Raising a lower bound with batches of operators: 5 electrons in 5 orbitals of CrF₄⁺

CrF₄⁺, tetrahedral at the metal. Bond lengths in Å: Cr–F2, Cr–F3 1.76. We keep 5 electrons in 5 localized ROHF/def2-SVP orbitals of the doublet, and freeze the other 54. Filled in the mean field: 1 = σ(Cr–F2), 2 = σ(Cr–F3). Half filled: 3 = dz²(Cr). Empty: 4 = dxy(Cr), 5 = σ*(F2–Cr–F3).

Let a_p and b_p remove an up and a down electron from orbital p, and E_pq = a_p†a_q + b_p†b_q. Then H = Σ h_pq E_pq + ½ Σ (pq|rs) (E_pq E_rs − δ_qr E_ps) is defined by these rounded integrals, with h_pq = h_qp and (pq|rs) = (qp|rs) = (rs|pq). Any others are set to zero. That can drop small repulsion integrals, apart from their mean field, which we add to h. With that and the rounding, this H is only a model of the active space. Energies are in millihartree.
h11 = −2890, h22 = −2890, h33 = −2884, h44 = −2499, h55 = −2632, h12 = 13, h13 = 12, h14 = −88, h15 = 137, h23 = 12, h24 = −88, h25 = −137, h34 = 54
(11|11) = 752, (11|22) = 275, (11|33) = 435, (11|44) = 409, (11|55) = 455, (22|22) = 752, (22|33) = 435, (22|44) = 409, (22|55) = 455, (33|33) = 839, (33|44) = 584, (33|55) = 639, (44|44) = 517, (44|55) = 510, (55|55) = 579
(12|12) = 2, (13|13) = 7, (14|14) = 66, (15|15) = 99, (23|23) = 7, (24|24) = 66, (25|25) = 99, (34|34) = 24, (35|35) = 17, (45|45) = 33
(11|12) = −2, (11|14) = −89, (11|15) = 104, (11|23) = −6, (11|24) = 42, (11|25) = 60, (11|34) = −14, (11|35) = −10, (11|45) = −67, (22|12) = −2, (22|13) = −6, (22|14) = 42, (22|15) = −60, (22|24) = −89, (22|25) = −104, (22|34) = −14, (22|35) = 10, (22|45) = 67, (33|12) = −17, (33|14) = 95, (33|15) = −131, (33|24) = 95, (33|25) = 131, (44|12) = −5, (44|13) = −2, (44|14) = 61, (44|15) = −68, (44|23) = −2, (44|24) = 61, (44|25) = 68, (55|12) = −13, (55|13) = −5, (55|14) = 50, (55|15) = −77, (55|23) = −5, (55|24) = 50, (55|25) = 77, (55|34) = −12
(12|14) = −2, (12|15) = 6, (12|24) = −2, (12|25) = −6, (13|14) = −2, (13|25) = −2, (13|34) = 8, (13|35) = −6, (13|45) = −3, (14|15) = −76, (14|24) = 19, (14|25) = 19, (14|34) = 3, (14|45) = 14, (15|23) = 2, (15|24) = −19, (15|25) = −28, (15|45) = −18, (23|24) = −2, (23|34) = 8, (23|35) = 6, (23|45) = 3, (24|25) = 76, (24|34) = 3, (24|45) = −14, (25|45) = −18, (35|45) = 7

E₀ is the lowest energy of this finite-basis H for N↑ = 3 up and N↓ = 2 down electrons. Write u_p = a_p†a_p and d_p = b_p†b_p for the occupations. ⟨H⟩ is linear in the moments, the expectation values of normal-ordered products, which make up the reduced density matrices (RDMs). As H is real, we can take the state to be real, so that a product and its adjoint have the same moment. Minimizing ⟨H⟩ over all values of the moments that meet a chosen set of necessary conditions is a semidefinite program, and gives a lower bound (the variational 2-RDM method, or bootstrap).

The N-representability conditions that we impose are:
- Sum rules: ⟨(N↑ − 3)X⟩ = ⟨(N↓ − 2)X⟩ = 0, where X is 1, a_p†a_q or b_p†b_q.
- Box bounds: a product of occupations has a moment between 0 and 1, and any other moment is within ±0.5.
- ⟨A†A⟩ ≥ 0 for each single operator A that is a product of one or two creators or annihilators.
- The square O†O has ⟨O†O⟩ ≥ 0 for every real combination O of the operators in a chosen basis, so that their moment matrix ⟨A†B⟩ is positive semidefinite. It has a block for each way of changing N↑ and N↓: a†a (with b†b and 1), a†b, b†a, aa, ba, bb, a†a†, a†b†, b†b†, a, b, a† and b†. Complete blocks give the P (pair), Q (hole pair) and G (particle–hole) conditions.

This H is small enough to diagonalize, so we do that first. To make a trial state, we take the main kets of the exact lowest state, and optimize and round their amplitudes. This trial state, which we don't normalize, gives an upper bound. In its kets, pq creates the singlet pair a_p†b_q† + a_q†b_p†, pp creates a_p†b_p†, and a lone p creates a_p†.
ψ = 200|11 22 3⟩ − 18|11 55 3⟩ − 18|22 55 3⟩ − 14|11 45 3⟩ + 14|22 45 3⟩ − 12|11 44 3⟩ − 12|22 44 3⟩ + 9|11 25 3⟩ − 9|15 22 3⟩ − 6|11 23 4⟩ − 6|12 55 3⟩ − 6|13 22 4⟩ + 5|11 35 2⟩ − 5|22 35 1⟩ + 4|44 55 3⟩ + 3|11 24 3⟩ + 3|12 44 3⟩ + 3|14 22 3⟩ − 2|11 22 4⟩ − 2|14 25 3⟩ + 2|15 24 3⟩ − |34 55 1⟩ − |34 55 2⟩
Its energy is U ≈ −10171.034, and its correlation energy, counted from its first ket, is 53. The orbitals hold 1.95, 1.95, 1.00, 0.04 and 0.06 electrons. By the gap we mean U minus the lower bound, and by a gain or loss a rise or fall of the lower bound. We also solve with complete blocks beforehand, and use that bound and E₀ to judge our progress and decide when to stop.

We start with these operators in the basis:
Complete blocks: a†a, ba, bb, a†b†, b†b†
The bound is then −10174.17.

For a large molecule, one solve for each operator is too slow, so here we add batches of up to 6. A candidate is an operator or small group that would give its block a negative eigenvalue at the minimizer, and its square is that of the lowest eigenvector. In each round we shortlist up to 80 candidates, by cheap estimates that use ψ. Choices are made before rounding, and ties or very near ties are broken arbitrarily. Gains, losses and computed bounds follow from the rounded gaps, so a very small gain or loss shows as zero. Moments, matrix entries, weights and other diagnostics are each rounded from unrounded values, so they can disagree in the last digits, or show as zero when small. Numbers are computed in floating point unless they are called proved. Proved bounds are rounded outwards, and the windows between them come from the printed numbers, as do percentages. By the minimizer we mean the optimal moments, taken near their analytic centre if they aren't unique.

If a square averages to −v at the minimizer, forcing it up to zero should raise the bound by about kv²/2, where k is its stiffness. A new operator often gains more than that, since it allows other squares too. One extra solve gives the stiffness of every square: 1/k = gᵀ(∇²Φ)⁻¹g, where g is the gradient of that average with respect to the independent moments, and Φ = −μ Σ log det is the interior-point solver's barrier, summed over the blocks and scalar inequalities, at the central path's point with μ = gap/200.

Candidates can overlap, if they push the minimizer the same way. With C_ij = g_iᵀ(∇²Φ)⁻¹g_j, the overlap of two is C_ij/√(C_ii C_jj), and a batch's joint estimate is the maximum of w·v − wᵀCw/2 over weights w ≥ 0. We fill batches in several ways: by violation per operator, by estimate per operator, by whatever adds most to the joint estimate per operator, and by estimate within each of the two most promising blocks, if that gives a full batch that is new. We then solve again for each batch and keep the best. The gains of single candidates and pairs are shown only for comparison, and the pairs are mostly those with the lowest and highest overlaps.

The dual solution is a certificate: it writes ⟨H⟩ as the bound plus nonnegative terms, such as weighted squares. A term's slack is its value in ψ, so the slacks add up to the gap and show where the bound, or ψ, falls short. In a tight certificate, an operator's square can therefore have a large weight only if the operator nearly annihilates ψ. A certificate's split into squares isn't unique, so squares that we quote in different places can come from different splits.

Round 1. The gap is 3.14.
Slack in each block or other part of the certificate, leaving out any that rounds to zero: single operators 0.11, a†a 1.84, ba 0.61, bb 0.17, a†b† 0.41.
Terms with most slack, taking at most one from each block: the square of a1†a5 − a2†a5 + 0.98 b1†b5 − 2.68 + … with weight 87 has 0.6; the square of b4a4 + 0.86 b3a4 + 0.46 b4a3 + 0.43 b3a3 + … with weight 38 has 0.35; the square of a1†b1† − a2†b2† + 0.29 a5†b1† + 0.29 a5†b2† + … with weight 247 has 0.15.
The off-diagonal moments that lower the minimizer's energy most, relative to ψ, are ⟨a1†b2†b5a5⟩ = 0.053 (0.029 in ψ; coefficient −56 in ⟨H⟩, counting every term with this moment), ⟨a2†b1†b5a5⟩ = 0.053 (0.029 in ψ; coefficient −56 in ⟨H⟩), ⟨a1†b2†b4a4⟩ = −0.05 (−0.01 in ψ; coefficient 38 in ⟨H⟩) and ⟨a2†b1†b4a4⟩ = −0.05 (−0.01 in ψ; coefficient 38 in ⟨H⟩).
The candidates in any of the batches:
add | lowest eigenvector of the enlarged matrix | eigenvalue −v | eigenvector's square in ψ | k | kv²/2 | gain
a1†b1, a2†b2, a2†b5 | 0.7 a2†b2 + 0.6 a1†b1 + 0.4 a2†b5 | −0.0042 | 0.0017 | 15000 | 0.13 | 0.12
a2†b5, a3†b3, a4†b2, a5†b2 | 0.7 a2†b5 + 0.7 a3†b3 − 0.1 a5†b2 − 0.09 a4†b2 | −0.0071 | 0.0027 | 1600 | 0.04 | 0.05
a3†b3, a4†b4, a5†b5 | 0.6 a5†b5 + 0.6 a4†b4 − 0.5 a3†b3 | −0.0053 | 0.00071 | 4100 | 0.06 | 0.07
a4†b4, a5†b5 | 0.7 a5†b5 + 0.7 a4†b4 | −0.0020 | 0.0014 | 5700 | 0.01 | 0.01
a1†a4†, a1†a5† | 0.7 a1†a5† − 0.7 a1†a4† | −0.0013 | 0.00024 | 35000 | 0.03 | 0.03
Some pairs of them:
one | other | overlap | gain from both
a1†b1, a2†b2, a2†b5 | a3†b3, a4†b4, a5†b5 | 0.11 | 0.21
a1†b1, a2†b2, a2†b5 | a4†b4, a5†b5 | 0.11 | 0.13
a2†b5, a3†b3, a4†b2, a5†b2 | a1†a4†, a1†a5† | −0.18 | 0.12
a3†b3, a4†b4, a5†b5 | a1†a4†, a1†a5† | −0.04 | 0.10
The batches:
filled by | candidates | sum of estimates | joint estimate | gain
most violated | a2†b5, a3†b3, a4†b2, a5†b2; a4†b4, a5†b5 | 0.05 | 0.05 | 0.15
highest estimates | a1†b1, a2†b2, a2†b5; a3†b3, a4†b4, a5†b5 | 0.19 | 0.17 | 0.21
best joint estimate | a1†b1, a2†b2, a2†b5; a1†a4†, a1†a5† | 0.16 | 0.16 | 0.18
We keep a1†b1, a2†b2, a2†b5, a3†b3, a4†b4 and a5†b5. Since a2†b5 puts an electron into the nearly full σ(Cr–F3), it nearly annihilates ψ, and its square averages to only 0.014 there. The new certificate has a2†b5 in the square of a2†b2 + 0.59 a1†b1 + 0.46 a2†b5 + 0.44 a3†b3 + …, with weight 24.

Round 2. The gap is 2.934.
The candidates in any of the batches:
add | eigenvector | −v | in ψ | k | kv²/2 | gain
a1†b4 | 0.6 a1†b1 + 0.5 a2†b2 + 0.4 a1†b4 − 0.3 a4†b4 + … | −0.0012 | 0.0013 | 12000 | 0.009 | 0.015
a1†b5 | 0.7 a1†b1 − 0.4 a1†b5 + 0.4 a3†b3 − 0.3 a5†b5 + … | −0.0021 | 0.0015 | 9500 | 0.021 | 0.031
a1†b5, a4†b1, a5†b1, a5†b2 | 0.7 a3†b3 − 0.6 a1†b5 + 0.3 a2†b5 − 0.1 a4†b4 + … | −0.013 | 0.0030 | 1900 | 0.16 | 0.238
a4†b2, a5†b1, a5†b2 | 0.7 a3†b3 + 0.6 a2†b5 − 0.2 a2†b2 − 0.1 a4†b4 + … | −0.0087 | 0.0023 | 3000 | 0.11 | 0.138
a4†b3 | 0.7 a4†b3 + 0.4 a5†b5 + 0.4 a4†b4 − 0.2 a3†b3 + … | −0.0014 | 0.00086 | 11000 | 0.011 | 0.026
a1†a4†, a1†a5† | 0.7 a1†a5† − 0.7 a1†a4† | −0.0015 | 0.00024 | 49000 | 0.055 | 0.061
a2†a4†, a2†a5† | 0.7 a2†a5† + 0.7 a2†a4† | −0.00078 | 0.00024 | 63000 | 0.019 | 0.019
a3†a4†, a3†a5† | 0.8 a3†a4† − 0.6 a3†a5† | −0.00050 | 0.0014 | 13000 | 0.002 | 0.003
Some pairs of them:
one | other | overlap | gain from both
a1†b4 | a1†b5 | 0.26 | 0.040
a1†b4 | a1†a4†, a1†a5† | 0.11 | 0.073
a1†b5 | a1†a4†, a1†a5† | 0.20 | 0.079
a1†a4†, a1†a5† | a2†a4†, a2†a5† | −0.57 | 0.317
The batches:
filled by | candidates | sum of estimates | joint estimate | gain
most violated | a1†b5, a4†b1, a5†b1, a5†b2; a4†b3; a1†b4 | 0.180 | 0.17 | 0.362
highest estimates | a4†b2, a5†b1, a5†b2; a1†a4†, a1†a5†; a1†b5 | 0.186 | 0.20 | 0.326
best joint estimate | a4†b2, a5†b1, a5†b2; a1†b5; a1†a4†, a1†a5† | 0.186 | 0.20 | 0.326
block a†a† only | a1†a4†, a1†a5†; a2†a4†, a2†a5†; a3†a4†, a3†a5† | 0.076 | 0.19 | 0.326
block a†b only | a4†b2, a5†b1, a5†b2; a1†b5; a4†b3; a1†b4 | 0.151 | 0.17 | 0.292
We keep a1†b4, a1†b5, a4†b1, a4†b3, a5†b1 and a5†b2. To see why a1†b5 and a4†b1 go together, note that a1†b5|22 45 3⟩ = −a4†b1|11 22 3⟩. These kets have amplitudes 14 and 200 in ψ, so they cancel in a1†b5 + 0.07 a4†b1. Its square averages to 0.0089 in ψ, against 0.014 for a1†b5 alone. The new certificate has a4†b1 in the square of a1†b5 − 0.68 a1†b4 − 0.45 a1†b1 − 0.28 a3†b3 + 0.11 a4†b1 + …, with weight 59, and its cross terms with a4†b1 supply 3.5 of the coefficient 16 of ⟨a3†b1†b3a4⟩ in ⟨H⟩.

Round 3. The gap is 2.572.
The candidates in any of the batches:
add | eigenvector | −v | in ψ | k | kv²/2 | gain
a1†b2 | 0.6 a3†b3 + 0.5 a2†b2 + 0.5 a2†b5 + 0.2 a1†b2 + … | −0.00059 | 0.0021 | 59000 | 0.010 | 0.024
a1†b3 | 0.7 a1†b3 + 0.4 a4†b3 − 0.3 a1†b5 + 0.3 a3†b3 + … | −0.0011 | 0.00086 | 8400 | 0.005 | 0.011
a2†b4 | 0.6 a2†b4 + 0.5 a2†b2 + 0.4 a3†b3 − 0.3 a1†b5 + … | −0.0021 | 0.0024 | 6100 | 0.013 | 0.056
a3†b2 | 0.7 a3†b2 − 0.4 a1†b5 + 0.4 a1†b1 + 0.3 a1†b4 + … | −0.0010 | 0.0010 | 5100 | 0.003 | 0.007
a3†b4 | 0.6 a1†b5 − 0.4 a3†b4 − 0.4 a2†b2 − 0.3 a1†b4 + … | −0.0014 | 0.0010 | 4000 | 0.004 | 0.011
a3†b5 | 0.7 a1†b5 − 0.4 a1†b4 + 0.4 a2†b2 − 0.3 a3†b5 + … | −0.00060 | 0.00060 | 11000 | 0.002 | 0.007
a4†b2 | 0.7 a3†b3 + 0.5 a2†b5 + 0.3 a1†b4 − 0.1 a4†b2 + … | −0.0064 | 0.0022 | 8800 | 0.18 | 0.220
a1†a4†, a1†a5† | 0.8 a1†a5† − 0.7 a1†a4† | −0.00025 | 0.00023 | 92000 | 0.003 | 0.005
a2†a4†, a2†a5† | 0.8 a2†a5† + 0.7 a2†a4† | −0.0015 | 0.00022 | 87000 | 0.10 | 0.144
a3†a4†, a3†a5† | 0.7 a3†a4† + 0.7 a3†a5† | −0.00063 | 0.0015 | 14000 | 0.003 | 0.007
Some pairs of them:
one | other | overlap | gain from both
a1†b2 | a4†b2 | 0.28 | 0.229
a2†b4 | a3†a4†, a3†a5† | 0.12 | 0.057
a3†b4 | a3†b5 | 0.79 | 0.012
a1†a4†, a1†a5† | a2†a4†, a2†a5† | −0.53 | 0.314
The batches:
filled by | candidates | sum of estimates | joint estimate | gain
most violated | a4†b2; a2†b4; a3†b4; a1†b3; a3†b2; a3†b5 | 0.207 | 0.21 | 0.420
highest estimates | a4†b2; a2†a4†, a2†a5†; a2†b4; a1†b2; a1†b3 | 0.308 | 0.28 | 0.451
best joint estimate | a4†b2; a2†a4†, a2†a5†; a1†a4†, a1†a5†; a2†b4 | 0.296 | 0.37 | 0.635
block a†b only | a4†b2; a2†b4; a1†b2; a1†b3; a3†b4; a3†b2 | 0.215 | 0.21 | 0.424
block a†a† only | a2†a4†, a2†a5†; a1†a4†, a1†a5†; a3†a4†, a3†a5† | 0.106 | 0.19 | 0.323
We keep a2†b4, a4†b2, a1†a4†, a1†a5†, a2†a4† and a2†a5†. Note that a2†b5|11 45 3⟩ = −a4†b2|11 22 3⟩. These kets have amplitudes −14 and 200 in ψ, so they cancel in a2†b5 − 0.07 a4†b2. Its square averages to 0.0089 in ψ, against 0.014 for a2†b5 alone. The new certificate has a4†b2 in the square of a2†b5 + 0.87 a3†b3 + 0.83 a2†b4 − 0.13 a4†b2 + …, with weight 38, and its cross terms with a4†b2 supply 8.9 of the coefficient 16 of ⟨a3†b2†b3a4⟩ in ⟨H⟩.

With 18 operators added, the bound is −10172.971 and the gap is 1.937. We stop here, because little is left to gain in this way.

To judge what completing one block would gain, we can add up kv²/2 over the negative eigenvectors that it would have at the last minimizer:
block | lowest eigenvalue | Σ kv²/2 | gain
a†b | −0.0040 | 0.059 | 0.123
b†a | −0.0021 | 0.006 | 0.072
aa | 0.0028 | 0 | 0.000
a†a† | −0.0018 | 0.013 | 0.069
Completing every block, which gives all of P, Q and G, would leave a gap of 1.702. Adding the T1 and T2 conditions as well, ⟨O†O + OO†⟩ ≥ 0 for every cubic O, would leave 0.271.

The sum-of-squares certificate for the conditions that we chose, rounded to rational numbers and verified in exact arithmetic, proves E₀ ≥ −10172.972. These are some of its main squares:
weight | operator | slack
438 | a1†b1† + 0.29 a5†b1† − 0.23 a4†b1† + 0.13 a1†b5† + … | 0.07
438 | a2†b2† − 0.29 a5†b2† − 0.23 a4†b2† − 0.13 a2†b5† + … | 0.07
202 | b1†b5 − 0.7 b1†b4 + 0.68 u1 − 1.55 + … | 0.31
199 | b2†b5 + 0.7 b2†b4 − 0.65 u2 + 1.39 + … | 0.28
140 | a2†a5 + 0.78 a2†a4 − 0.34 d2 + 0.64 + … | 0.11
140 | a1†a5 − 0.78 a1†a4 + 0.34 d1 − 0.65 + … | 0.11
Since a1†b1† puts an electron into the nearly full σ(Cr–F2), it nearly annihilates ψ, and its square averages to only 0.021 there.

With the trial state, we have proved −10172.972 ≤ E₀ ≤ −10171.034, a window of 1.938, or 3.7% of ψ's correlation energy. Our earlier diagonalization gave E₀ ≈ −10171.299, so the lower bound is off by 1.673 and the upper by 0.265.